Free energy of a spin-1 Heisenberg cluster of six sites

Quantum spins a, b, c, d, e, f of size 1 have H = ΣJ S·S′ = −(a·c + b·d + c·e + c·f + d·e + d·f). With ħ and Boltzmann's constant 1, bound F = −T ln Z at T = 2.

Bounds are rounded outwards (lower ones down, upper ones up), and the gaps between them come from the printed numbers.

There are 3⁶ = 729 states. With X = S(S + 1) = 2, the means mₙ of Hⁿ over them are m₁ = 0, m₂ = ΣJ²XX′/3 = (6×2²)/3 = 8 and, with no triangles, m₃ = −ΣJ³XX′/6 = −(−6×2²)/6 = 4. Exact integer traces give the next ones as 176, 7420/27, 155264/27, 1372084/81.

Adding angular momenta, −c·(a + e + f) ≥ −3 and −d·(b + e + f) ≥ −3, so H ≥ −6. Likewise −c·(a + e + f) ≤ 4 and −d·(b + e + f) ≤ 4, so H ≤ 8.

Z/729 is the mean over the spectrum of φ(x) = exp(−(1/2)x), whose derivatives alternate in sign. A Gauss, Radau or Lobatto rule replaces the spectrum by a few weighted nodes with the same first K moments. It fixes none, one or both of those two ends as nodes, and the others are the roots of an orthogonal polynomial. By Hermite's remainder it overestimates Z if it has a node at −6, and otherwise underestimates it.
K = 2: Radau gives (2/11) φ(−6) + (9/11) φ(4/3) ≈ 3.652 + 0.420, so F ≥ −15.992.
   Radau gives (8/9) φ(−1) + (1/9) φ(8) ≈ 1.4655 + 0.0020, so F ≤ −13.950.
K = 3: Lobatto gives (52/441) φ(−6) + 0.8246 φ(3/10) + (31/539) φ(8) ≈ 2.368 + 0.710 + 0.001, so F ≥ −15.433.
   Gauss, from the roots of 2x² − x − 16, gives 0.5440 φ((1 − √129)/4) + 0.4560 φ((1 + √129)/4) ≈ 1.986 + 0.097, so F ≤ −14.650.
K = 4: Radau, from the roots of 31x² − 98x − 138, gives (55/783) φ(−6) + 0.6637 φ((49 − √6679)/31) + 0.2661 φ((49 + √6679)/31) ≈ 1.411 + 1.125 + 0.032, so F ≥ −15.070.
   Radau, from the roots of 26x² + 42x − 153, gives 0.37845 φ(−3.3644) + 0.5918 φ(1.749) + (55/1847) φ(8) ≈ 2.0351 + 0.2468 + 0.0005, so F ≤ −14.833.
K = 5: Lobatto, from the roots of 14337x² − 13796x − 73281, gives 0.052229 φ(−6) + 0.52617 φ(−1.8303) + 0.40258 φ(2.7926) + 0.019024 φ(8) ≈ 1.049 + 1.314 + 0.100 + 0.0003, so F ≥ −14.987.
   Gauss, from the roots of 27x³ − 38x² − 575x + 196, gives 0.2321 φ(−4.148) + 0.6235 φ(0.3352) + 0.1444 φ(5.220) ≈ 1.847 + 0.527 + 0.011, so F ≤ −14.921.
K = 6: Radau, from the roots of x³ − 4.9286x² − 10.165x + 22.934, gives 0.040369 φ(−6) + 0.3851 φ(−2.557) + 0.49294 φ(1.498) + 0.081548 φ(5.987) ≈ 0.811 + 1.383 + 0.233 + 0.004, so F ≥ −14.960.
   Radau, from the roots of x³ + 1.5965x² − 16.444x − 10.418, gives 0.15651 φ(−4.651) + 0.56637 φ(−0.6112) + 0.26366 φ(3.665) + 0.013457 φ(8) ≈ 1.601 + 0.769 + 0.042 + 0.0002, so F ≤ −14.944.

Twenty traces took 0.3 s. Gaps are relative to −T ln 729 − F, which is 1.77 at the last row's midpoint, and K = 11 is skipped.
K | F ≥ | F ≤ | gap
6 | −14.960 | −14.944 | 0.90%
7 | −14.9539 | −14.9506 | 0.19%
8 | −14.95265 | −14.95205 | 0.034%
9 | −14.95241 | −14.95229 | 0.0068%
10 | −14.952366 | −14.952349 | 0.00096%
12 | −14.95235839 | −14.95235810 | 1.6×10⁻⁵%

The susceptibility has χT = tr M²e^(−H/T)/Z, with M = ΣSᶻ. The same rules bound that trace, on the spectrum weighted by M², and it is divided by the opposite bound on Z. The mean of M² over all states is ΣX/3 = 4, that of M²H is (2/9)ΣJXX′ = −16/3, and higher powers of H give 1048/27, −2864/27, 71624/81, −213232/81. With K = 12:
T | F ≥ | F ≤ | χT ≥ | χT ≤
8 | −53.222 | −53.221 | 4.717 | 4.718
4 | −27.316 | −27.315 | 5.519 | 5.520
2 | −14.953 | −14.952 | 7.225 | 7.226
1 | −9.560 | −9.559 | 10.024 | 10.028
1/2 | −7.48 | −7.46 | 12.30 | 12.70